Testing a 2-RDM bound against second-order perturbation theory: 6 electrons in 5 orbitals of hydrogen peroxide with its O1–O2–H4 angle at 100°

Hydrogen peroxide (H₂O₂, SMILES OO, with its heavy atoms numbered from the left), with its O1–O2–H4 angle set to 100°. Bond lengths in Å: O1–O2 1.42; O2–H4 0.97. We keep 6 electrons in 5 localized RHF/cc-pVDZ orbitals, and freeze the other 12. Filled in the mean field: 1 = σ(O2–H4), 2 = σ(O1–O2), 3 = p(O2). Empty: 4 = σ*(O1–O2), 5 = σ*(O2–H4).

H = Σ h_pq E_pq + ½ Σ (pq|rs)(E_pq E_rs − δ_qr E_ps), where E_pq = a_p†a_q + b_p†b_q, and a and b annihilate up and down electrons. Our bounds are for this finite model, defined by these rounded integrals, with h_pq = h_qp, (pq|rs) = (qp|rs) = (rs|pq) and all others zero. All energies are in millihartree.
h11 = −4173, h22 = −3740, h33 = −3712, h44 = −2992, h55 = −2683, h12 = −262, h14 = 96, h15 = −621, h24 = 625, h25 = −3, h45 = −13
(11|11) = 876, (11|22) = 522, (11|33) = 670, (11|44) = 529, (11|55) = 709, (22|22) = 750, (22|33) = 571, (22|44) = 704, (22|55) = 443, (33|33) = 791, (33|44) = 580, (33|55) = 557, (44|44) = 712, (44|55) = 451, (55|55) = 665
(12|12) = 29, (13|13) = 65, (14|14) = 31, (15|15) = 174, (23|23) = 29, (24|24) = 223, (25|25) = 15, (34|34) = 27, (35|35) = 26, (45|45) = 17
(11|12) = 16, (11|14) = −15, (11|15) = 103, (11|24) = −159, (11|25) = 17, (11|45) = 1, (22|12) = 45, (22|14) = −39, (22|15) = 111, (22|24) = 1, (22|45) = −1, (33|12) = 19, (33|14) = −12, (33|15) = 171, (33|24) = −181, (33|25) = −6, (33|45) = 15, (44|12) = 30, (44|14) = −28, (44|15) = 125, (44|25) = −4, (44|45) = 6, (55|12) = 3, (55|14) = −5, (55|15) = 19, (55|24) = −123, (55|25) = 14, (55|45) = 6
(12|14) = −28, (12|15) = 12, (12|24) = −7, (12|25) = 14, (12|45) = −17, (13|23) = 16, (13|34) = −13, (13|35) = 32, (14|15) = −7, (14|24) = 1, (14|25) = −15, (14|45) = 19, (15|24) = −70, (15|25) = −11, (15|45) = 7, (23|34) = −26, (23|35) = 6, (24|25) = −1, (24|45) = −6, (25|45) = −15, (34|35) = −6

To see why a bound on the energy E of the lowest singlet is loose, we weaken the correlation. Let F = Σ ε_p n_p, where ε is the diagonal of the Fock matrix, and replace H by F + λ(H − F). Does the bound get the energy right to second order in λ, and which conditions make it do so? The variational 2-RDM (two-electron reduced density matrix) lower bound, or bootstrap, is a semidefinite program. Its unknowns are the one- and two-body moments (expectation values), and it minimizes ⟨H⟩ under conditions that the true state meets. The moments that it finds, the minimizer, need not be those of any state. They can be taken real, and averaged over spin rotations and the changes of orbitals' signs that leave H unchanged. We start with the sum rules ⟨N⟩ = 6, ⟨E_pq N⟩ = 6⟨E_pq⟩ and ⟨S²⟩ = 0, and with ⟨O†O⟩ ≥ 0 for every O that removes two electrons (the P condition), adds two (Q) or moves one (G). At each step we try further conditions, shortlist them by their results, and from that list keep the cheapest that gains at least three quarters as much as the best, as λ → 0 when we aim at weak coupling and otherwise at λ = 1.

For orbital 1, say, α1 = a1†a1, β1 = b1†b1, α1′ = 1 − α1, n1 = E11, m1 = 2 − n1, S1 is its spin, and z1, s1 and d1 project on zero, single and double occupation. A configuration lists the number of electrons in each orbital. The upper bound comes from a trial state, here the lowest singlet eigenvector, at −14080.985. Its main configurations, with their weights rounded down, are 22200 96.9%, 20220 1.9%, 02202 0.64%, 11211 0.24%, 22020 0.04%, 11220 0.03%. Numbers are computed in floating point unless they are called proved. Proved bounds are rounded outwards. Unproved energies and gains can be off by 1 in their last digit, as we round them so that they add up. Working uses the printed numbers, an expectation value given without working uses the unrounded moments, and a 0 may be a small number rounded.

The ε_p = h_pp + Σ_i [2(pp|ii) − (pi|pi)], summed over filled i, are −1007, −862, −533, 353 and 520. The mean-field determinant has ⟨H⟩ = −14027.
Second-order perturbation theory lowers the energy by λ² times the sum over excitations of a squared matrix element divided by the rise in F. That is 223²/2430 ≈ 20.46 for 22→44, 174²/3054 ≈ 9.91 for 11→55, 4(15² − (−15)·(−70) + 70²)/2742 ≈ 5.94 for 12→45, 27²/1772 ≈ 0.41 for 33→44, 31²/2720 ≈ 0.35 for 11→44, 26²/2106 ≈ 0.32 for 33→55, 2·11²/2909 ≈ 0.08 for 12→55, 15²/2764 ≈ 0.08 for 22→55 and 0.08 for the rest, which add up to 37.63.

At λ = 1, ½ and ¼, the lowest singlet's energy less the determinant's, divided by λ², is −53.985, −44.113 and −40.584. The gaps that P, Q and G leave, divided by λ², are 1.694, 1.061 and 0.891. Their limit as λ → 0 comes from another semidefinite program, for the first- and second-order changes in the moments, and is 0.773. It isn't zero, so P, Q and G get even the second-order energy wrong.

Step 1. We aim at weak coupling, and look at λ = ¼, with the lowest eigenvector there as the trial state. We show a few of the moments, rounded, in units of 10⁻⁶. We mostly pick ones that differ a lot from the trial state's, or that a test below depends on.
moment | meaning | trial state | minimizer
d4 | σ*(O1–O2) doubly occupied | 656 | 682
m2n5 | holes in σ(O1–O2) times electrons in σ*(O2–H4) | 157 | 443
n4n5 | electrons in σ*(O1–O2) times electrons in σ*(O2–H4) | 145 | 485
S1·S4 | spin correlation of σ(O2–H4) and σ*(O1–O2) | 24 | 54
S2·S4 | spin correlation of σ(O1–O2) and σ*(O1–O2) | −99 | −90
E42² | a pair from σ(O1–O2) to σ*(O1–O2) | −50209 | −51003
E51² | a pair from σ(O2–H4) to σ*(O2–H4) | −30672 | −31968
Against the trial state, the minimizer changes the terms of H that move no electrons by +0.057. Among the others, it saves most on moving a pair from σ(O2–H4) to σ*(O2–H4) (−0.056), then a pair from σ(O1–O2) to σ*(O1–O2) (−0.044).
With K = n4 + n5 electrons excited, ⟨K(K − 1)⟩/⟨K⟩ would be 1 for double excitations alone. It is 1.00 in the trial state and 1.34 in the minimizer, whose excitations come in larger bunches.

To leading order, a double excitation's probability is the square of its amplitude, the moment that moves two electrons from given filled to given empty spin orbitals. So the sum of those squares, divided by half the number of excited electrons, should be at most 1 to that order. It is 0.999 in the trial state and 1.025 in the minimizer, which gets more amplitude than it pays for in excited electrons.

To find the numbered tests, we scan thousands of simple inequalities at the minimizer, and pick a few that it breaks, favouring short ones with a large estimated gain.

(1) W = 3 S2·S4 − S1·S4 vanishes unless σ*(O1–O2) has an unpaired electron. If only orbital 2 has one too, W ≥ −9/4, and if only 1 has, W ≥ −¼. If both have, W is ½ in the quartet and −½ ± ½√13 in the doublets. So, rounding down, W ≥ −(19/8) s4.
⟨(19/8) s4 + 3 S2·S4 − S1·S4⟩ = (19/8)(112) + 3(−90) − 54 = −58, which is impossible. The trial state gives 22.6.

(2) An odd number of electrons in σ(O1–O2) leaves a net spin. With Y = m2 − 1 and T = S2 + 2 S4, Y + 2Tz is odd, so its square is at least 1, and averaging over rotations gives 3Y² + 4T² ≥ 3.
⟨Y²⟩ = ⟨1 − m2 + 2 z2⟩ = 1000000 − 1437 + 2(652) = 999867
⟨T²⟩ = ⟨¾ s2 + 3 s4 + 4 S2·S4⟩ = ¾(133) + 3(112) + 4(−90) ≈ 76
⟨3Y² + 4T² − 3⟩ = 3(999867) + 4(76) − 3000000 = −95, which is impossible. The trial state gives 152.

Erdahl's T1 condition is ⟨O†O + OO†⟩ ≥ 0 for any sum O of products of three annihilators. The three-body terms cancel. T2 is like T1, but for products of a creator followed by two annihilators. T2′ extends T2 by letting each of its two squares add its own single annihilators, on any of the same orbitals, to O. Braces limit O to some orbitals. Three sets in braces give the orbitals for each of O's three factors. Doublet or quartet limits O to that spin. We can ask that a few orbitals have a positive reduced density matrix, with only the electron numbers and spins that the other orbitals can complete. Its higher moments are new unknowns, shared with any other condition on those orbitals.
A condition's cost is its number of Lagrange multipliers: one for an equation or inequality, and r(r + 1)/2 for each spin block with r rows, which makes 1000 for P, Q and G.
Several candidates are chosen in advance, with each factor on all the filled or all the empty orbitals. They include two blocks of T2′ that we already expect, together, to get the second order right. To search for good orbitals for another condition, we estimate the gains of many choices at the λ that we look at, solve with up to three of the most promising, and list the best at that λ. Other candidates may just take the orbitals of a numbered test. In all we solve with 18 conditions, and list 12.
condition | cost | gap/λ² at 1 | at ½ | at ¼ | as λ → 0
(2) for every choice of orbitals | 20 | 1.685 | 1.045 | 0.877 | 0.763
T1 on {1,2,3}{4,5}{4,5} | 84 | 1.551 | 0.815 | 0.660 | 0.576
T2 on {1,2,3}†{4,5}{4,5} | 84 | 1.694 | 1.061 | 0.891 | 0.773
density matrix of {1,2,4} | 91 | 1.253 | 0.691 | 0.599 | 0.537
T2 on {1,5}†{1,5}{2,4} | 172 | 1.176 | 0.524 | 0.385 | 0.305
T1 on {1,2,3}{1,2,3}{4,5} | 192 | 1.353 | 0.637 | 0.510 | 0.454
T2′ on {1,2,3}†{4,5}{4,5} | 259 | 1.138 | 0.374 | 0.172 | 0.070
T2′ on {4,5}†{1,2}{4,5} | 336 | 1.022 | 0.329 | 0.201 | 0.152
T2 on {1,4,5} | 423 | 1.565 | 0.929 | 0.755 | 0.637
T2′ on {4,5}†{1,2,3}{1,2,3} | 427 | 1.333 | 0.538 | 0.339 | 0.242
T2′ on {1,2,3}†{4,5}{4,5} plus T2′ on {4,5}†{1,2,3}{1,2,3} | 686 | 1.108 | 0.363 | 0.153 | 0.000
doublet T1 | 820 | 0.332 | 0.050 | 0.013 | 0.007
The cheapest that gets the second order right, to these digits, is T2′ on {1,2,3}†{4,5}{4,5} plus T2′ on {4,5}†{1,2,3}{1,2,3}. We keep T2′ on {1,2,3}†{4,5}{4,5}.

Step 2. We aim at weak coupling, and look at λ = ¼, with the lowest eigenvector there as the trial state.
moment | meaning | trial state | minimizer
m1n4 | holes in σ(O2–H4) times electrons in σ*(O1–O2) | 179 | 470
n4n5 | electrons in σ*(O1–O2) times electrons in σ*(O2–H4) | 145 | 460
S4·S5 | spin correlation of σ*(O1–O2) and σ*(O2–H4) | −33 | −49
E41E52 | electrons from σ(O2–H4) to σ*(O1–O2) and from σ(O1–O2) to σ*(O2–H4) | −6753 | −6369
E52E14 | electrons from σ(O1–O2) to σ*(O2–H4) and from σ*(O1–O2) to σ(O2–H4) | 30 | 114
⟨K(K − 1)⟩/⟨K⟩ is 1.31, against 1.00 in the trial state.

The ratio of squared amplitudes to excited pairs is now 0.999.

(3) This tests the amplitude for moving two electrons from σ(O1–O2) and σ*(O1–O2) to σ(O2–H4) and σ*(O2–H4) with the T2 operators u = b4†a1a5, v = b1†a1a2 and w = b5†a4a5, writing (u,v) for ⟨u†v + vu†⟩.
(u,u) = ⟨α1β4′α5 + α1′β4α5′⟩ = ⟨½ n5 + ¼ m1n4 − ¼ m1n5 − ¼ n4n5 + ⅓ S1·S4 + ⅓ S1·S5 + ⅓ S4·S5⟩ = ½(637) + ¼(470) − ¼(1135) − ¼(460) + ⅓(44) + ⅓(−92) + ⅓(−49) ≈ 4.9
(v,v) = ⟨α1β1′α2 + α1′β1α2′⟩ = ⟨½ m1 − z1 + ⅔ S1·S2⟩ = ½(640) − 249 + ⅔(−59) ≈ 32
(w,w) = ⟨α4α5β5′ + α4′α5′β5⟩ = ⟨½ n5 − d5 + ⅔ S4·S5⟩ = ½(637) − 258 + ⅔(−49) ≈ 27.8
(u,v) = ⟨−a5†b1†b4a2⟩ = ⟨−⅙ E12E54 − ⅓ E52E14⟩ = −⅙(112) − ⅓(114) ≈ −57
(u,w) = ⟨−a4†b4†b5a1⟩ = ⟨−½ E41E45⟩ = −½(−35) = 17.5
(v,w) = 0
For O = 4u + 3v − w, (O,O) = 16(4.9) + 9(32) + 27.8 + 24(−57) − 8(17.5) − 6(0) ≈ −1114, which is impossible. The trial state gives 355.

(4) The spin of σ*(O2–H4) can't pair fully with σ(O2–H4) and σ*(O1–O2) at once. They have spin j ≤ 1, and its product with a spin ½ is at least −(j + 1)/2. So S5·(S1 + S4) ≥ −s5.
⟨s5 + S1·S5 + S4·S5⟩ = 121 + (−92) + (−49) = −20, which is impossible. The trial state gives 12.1.

We solve with 12 conditions, and list 9.
condition | cost | gap/λ² at 1 | at ½ | at ¼ | as λ → 0
quartet T1 | 55 | 1.138 | 0.374 | 0.172 | 0.070
density matrix of {1,4,5} | 91 | 0.940 | 0.275 | 0.121 | 0.037
(3) for every choice of orbitals | 120 | 1.066 | 0.333 | 0.154 | 0.070
density matrices of {1,2,4}, {1,3,5} and {1,4,5} | 273 | 0.633 | 0.077 | 0.015 | 0.000
T2 on {4,5}†{1,2,3}{4,5} | 378 | 0.904 | 0.226 | 0.089 | 0.018
T2′ on {4,5}†{1,2,3}{1,2,3} | 427 | 1.108 | 0.363 | 0.153 | 0.000
density matrix of {1,2,4,5} | 475 | 0.012 | 0.001 | 0.000 | 0.000
T2′ on {1,2,4,5}†{1,4}{1,5} | 744 | 0.739 | 0.153 | 0.053 | 0.013
T2 on {1,2,3}†{1,2,3}{4,5} | 837 | 0.890 | 0.218 | 0.082 | 0.030
The cheapest that gets the second order right, to these digits, is the density matrices of {1,2,4}, {1,3,5} and {1,4,5}. We keep the density matrices of {1,2,4}, {1,3,5} and {1,4,5}.

Step 3. We aim at full strength, and look at λ = 1. The unit is now 10⁻⁵.
moment | meaning | trial state | minimizer
z3 | p(O2) empty | 76 | 104
m2n4 | holes in σ(O1–O2) times electrons in σ*(O1–O2) | 8224 | 8457
m3n5 | holes in p(O2) times electrons in σ*(O2–H4) | 110 | 276
n4n5 | electrons in σ*(O1–O2) times electrons in σ*(O2–H4) | 333 | 663
E42² | a pair from σ(O1–O2) to σ*(O1–O2) | −27773 | −27970
Against the trial state, the minimizer changes the terms of H that move no electrons by +1.50. Among the others, it saves most on moving a pair from σ(O1–O2) to σ*(O1–O2) (−0.44), then a pair from σ(O2–H4) to σ*(O2–H4) (−0.43), then two electrons from σ(O2–H4) and σ(O1–O2) to σ*(O1–O2) and σ*(O2–H4) (−0.41).

(5) This tests the amplitude for moving a pair from σ(O1–O2) to p(O2) with the T1 operators u = a2b2a4, v = a1a2b5 and w = a3b3a4.
(u,u) = ⟨α2β2α4 + α2′β2′α4′⟩ = ⟨½ n4 + z2 − ½ m2n4⟩ = ½(4495) + 2031 − ½(8457) = 50
(v,v) = ⟨α1α2β5 + α1′α2′β5′⟩ = ⟨½ n5 + ¼ m1m2 − ¼ m1n5 − ¼ m2n5 + ⅓ S1·S2 − ⅓ S1·S5 − ⅓ S2·S5⟩ = ½(1828) + ¼(546) − ¼(3151) − ¼(618) + ⅓(−120) − ⅓(−140) − ⅓(33) ≈ 104
(w,w) = ⟨α3β3α4 + α3′β3′α4′⟩ = ⟨½ n4 + z3 − ½ m3n4⟩ = ½(4495) + 104 − ½(311) = 2196
(u,v) = ⟨a1†b5†b2a4⟩ = ⟨⅙ E12E54 + ⅓ E52E14⟩ = ⅙(195) + ⅓(144) = 80.5
(u,w) = ⟨a3†b3†b2a2⟩ = ⟨½ E32²⟩ = ½(718) = 359
(v,w) = 0
For O = 7u − 4v − w, (O,O) = 49(50) + 16(104) + 2196 − 56(80.5) − 14(359) + 8(0) = −3224, which is impossible. The trial state gives 926. Mixing in 3224/4150 ≈ 78% of the trial state would repair it, so alone it can close at most that much of the gap.

(6) An odd number of electrons in σ(O1–O2) leaves a net spin. With Y = m2 − 1 and T = S2 + 2 S3, Y + 2Tz is odd, so 3Y² + 4T² ≥ 3.
⟨Y²⟩ = ⟨1 − m2 + 2 z2⟩ = 100000 − 4357 + 2(2031) = 99705
⟨T²⟩ = ⟨¾ s2 + 3 s3 + 4 S2·S3⟩ = ¾(294) + 3(8) + 4(−15) = 184.5
⟨3Y² + 4T² − 3⟩ = 3(99705) + 4(184.5) − 300000 = −147, which is impossible. The trial state gives 0.

We solve with 11 conditions, and list 8.
condition | cost | gap/λ² at 1 | at ½ | at ¼ | as λ → 0
(5) alone | 1 | 0.566 | 0.076 | 0.015 | 0.000
(6) for every choice of orbitals | 20 | 0.629 | 0.074 | 0.014 | 0.000
T1 on {1,2,3}{4,5}{4,5} | 84 | 0.561 | 0.076 | 0.015 | 0.000
T1 on {1,2,3}{1,2,3}{4,5} | 192 | 0.510 | 0.075 | 0.015 | 0.000
T2 on {4,5}†{1,2,3}{4,5} | 378 | 0.500 | 0.074 | 0.014 | 0.000
density matrix of {1,2,4,5} | 475 | 0.012 | 0.001 | 0.000 | 0.000
T2′ on {1,2,4}†{1,2}{2,4,5} | 981 | 0.285 | 0.040 | 0.009 | 0.000
T2 on {1,2,4,5}†{1,2}{1,4,5} | 1200 | 0.189 | 0.026 | 0.005 | 0.000
We keep the density matrix of {1,2,4,5}.

At λ = 1 the gap is now 0.012, and the error in the second-order energy has gone from 0.773 to 0.000. Leaving out each addition in turn would lose 0.000, 0.000 and 0.621 at λ = 1. For comparison, P, Q and G would leave 0.332 with all of T1 at a cost of 875, or 0.005 with all of T2′ at a cost of 10455.

For the conditions that we kept, the Lagrange multipliers write H as a constant plus terms with nonnegative expectation values (a sum-of-squares certificate, too long to print). Rounding them and the trial state, checking in exact arithmetic and rounding the result outwards proves −14080.998 ≤ E ≤ −14080.985.
Evaluating the certificate in the trial state shows where the remaining gap is, rounded so as to add up: 0.007 in P, 0.002 in Q, 0.001 in the density matrices of {1,2,4}, {1,3,5} and {1,4,5} and 0.002 in the density matrix of {1,2,4,5}. The other conditions have under 0.001 each.